A sum of squares for a Heisenberg magnet on two fused pentagons

Site i has spin sᵢ and spin vector Sᵢ (ħ = 1). Enclose the lowest eigenvalue E₀ of
  H = 3S₁·S₂ + 2S₁·S₅ + 3S₁·S₈ + S₂·S₃ + S₃·S₄ + 3S₄·S₅ + 3S₅·S₆ + S₆·S₇ + S₇·S₈, with all spins 1/2

Bounds are rounded outwards (lower ones down, upper ones up). Percentages come from the rounded numbers as printed.

The aim is to write the energy as a constant plus squares A†A, whose means cannot be negative. Write [i j] for 4Sᵢ·Sⱼ. For spins ½, [i j]² = 3 − 2[i j] and [i j][j k] + [j k][i j] = 2[i k]. H is unchanged by the site permutations (1 5)(2 4)(6 8) and (2 8)(3 7)(4 6). Average the ground state over the group that these generate, and write ≃ between operators that then have equal means. Let K = 4H ≃ 12[1 2] + 2[1 5] + 4[2 3], and take
  A₁ = [3 4] − [4 5] − 3[4 6] − 2[5 6]
    A₁² = 45 − 2[3 4] − 2[3 5] − 6[3 6] − 4[3 4][5 6] + 10[4 5] − 2[5 6] − 14[4 6] ≃ 45 − 2[2 3] − 2[1 3] − 6[2 7] − 4[1 8][2 3] + 8[1 2] − 14[2 8]
  A₂ = 6 − [1 5] + 2[2 3] − [2 5] − 3[3 5]
    A₂² = 81 − 14[1 5] + 22[2 3] − 26[2 5] − 58[3 5] − 4[1 5][2 3] + 2[1 2] + 6[1 3] ≃ 81 − 14[1 5] + 22[2 3] − 26[1 4] − 52[1 3] − 4[1 5][2 3] + 2[1 2]
  A₃ = 26 + 6[1 2] + 3[1 5] + 3[1 7] + 7[1 8] + 2[7 8]
    A₃² = 997 + 240[1 2] + 138[1 5] + 166[1 7] + 278[1 8] + 138[7 8] + 36[2 5] + 36[2 7] + 84[2 8] + 24[1 2][7 8] + 18[5 7] + 42[5 8] + 12[1 5][7 8] ≃ 997 + 518[1 2] + 138[1 5] + 184[1 3] + 138[2 3] + 78[1 4] + 36[2 7] + 84[2 8] + 24[1 8][2 3] + 12[1 5][2 3]
Let W = 6A₁² + 3A₂² + A₃², and compare it with the energy term by term:
operator | coefficient in W | in 48K
[1 2] | 6·8 + 3·2 + 518 = 572 | 576
[1 5] | 3·(−14) + 138 = 96 | 96
[2 3] | 6·(−2) + 3·22 + 138 = 192 | 192
[1 3] | 6·(−2) + 3·(−52) + 184 = 16 | 0
[2 7] | 6·(−6) + 36 = 0 | 0
[1 8][2 3] | 6·(−4) + 24 = 0 | 0
[2 8] | 6·(−14) + 84 = 0 | 0
[1 4] | 3·(−26) + 78 = 0 | 0
[1 5][2 3] | 3·(−4) + 12 = 0 | 0
1 | 6·45 + 3·81 + 997 = 1510 | 0
So 48K ≃ W − 1510 + 4[1 2] − 16[1 3]. As ⟨W⟩ ≥ 0 and each bracket is −3 or 1, 4E₀ ≥ (−1510 − 12 − 16)/48 = −769/24 ≥ −32.0417.

For an upper bound, take a − b − c − d, where a = (1,2)(3,4)(5,6)(7,8), b = (1,2)(3,6)(4,5)(7,8), c = (1,8)(2,7)(3,4)(5,6), d = (1,8)(2,3)(4,5)(6,7) are products of singlets (↑↓ − ↓↑)/√2. Between two of them, Sᵢ·Sⱼ is −3/4 or 3/4 times the overlap if their bonds link i to j in an odd or even number of steps, and otherwise 0. So
  ⟨a|H|a⟩ = (3/4)(−3 − 1 − 3 − 1) = −6
  ⟨a|b⟩ = −1/2, ⟨a|H|b⟩ = (−3/8)(−3 − 1 − 3 − 3 − 1) = 33/8
  ⟨a|c⟩ = −1/2, ⟨a|H|c⟩ = (−3/8)(−3 − 3 − 1 − 3 − 1) = 33/8
  ⟨a|d⟩ = −1/8, ⟨a|H|d⟩ = (−3/32)(−3 + 2 − 3 − 1 − 1 − 3 − 3 − 1 − 1) = 21/16
  ⟨b|H|b⟩ = (3/4)(−3 − 3 − 1) = −21/4
  ⟨b|c⟩ = 1/4, ⟨b|H|c⟩ = (3/16)(−3 − 3 − 1 − 3 − 3 − 1) = −21/8
  ⟨b|d⟩ = 1/4, ⟨b|H|d⟩ = (3/16)(−3 − 3 − 1 − 3 − 1 − 1) = −9/4
  ⟨c|H|c⟩ = (3/4)(−3 − 1 − 3) = −21/4
  ⟨c|d⟩ = 1/4, ⟨c|H|d⟩ = (3/16)(−3 − 1 − 1 − 3 − 3 − 1) = −9/4
  ⟨d|H|d⟩ = (3/4)(−3 − 1 − 3 − 1) = −6
and ⟨H⟩ = [−6 − 2·(33/8) − 2·(33/8) − 2·(21/16) − 21/4 + 2·(−21/8) + 2·(−9/4) − 21/4 + 2·(−9/4) − 6]/[1 − 2·(−1/2) − 2·(−1/2) − 2·(−1/8) + 1 + 2·(1/4) + 2·(1/4) + 1 + 2·(1/4) + 1] = −447/62 ≤ −7.2096.

Hence −8.0105 ≤ E₀ ≤ −7.2096, a gap of 11% of the trial energy's depth below the spectrum's mean (at 0). Numerically (uncertified) E₀ ≈ −7.4363, so the lower bound has 72% of the slack.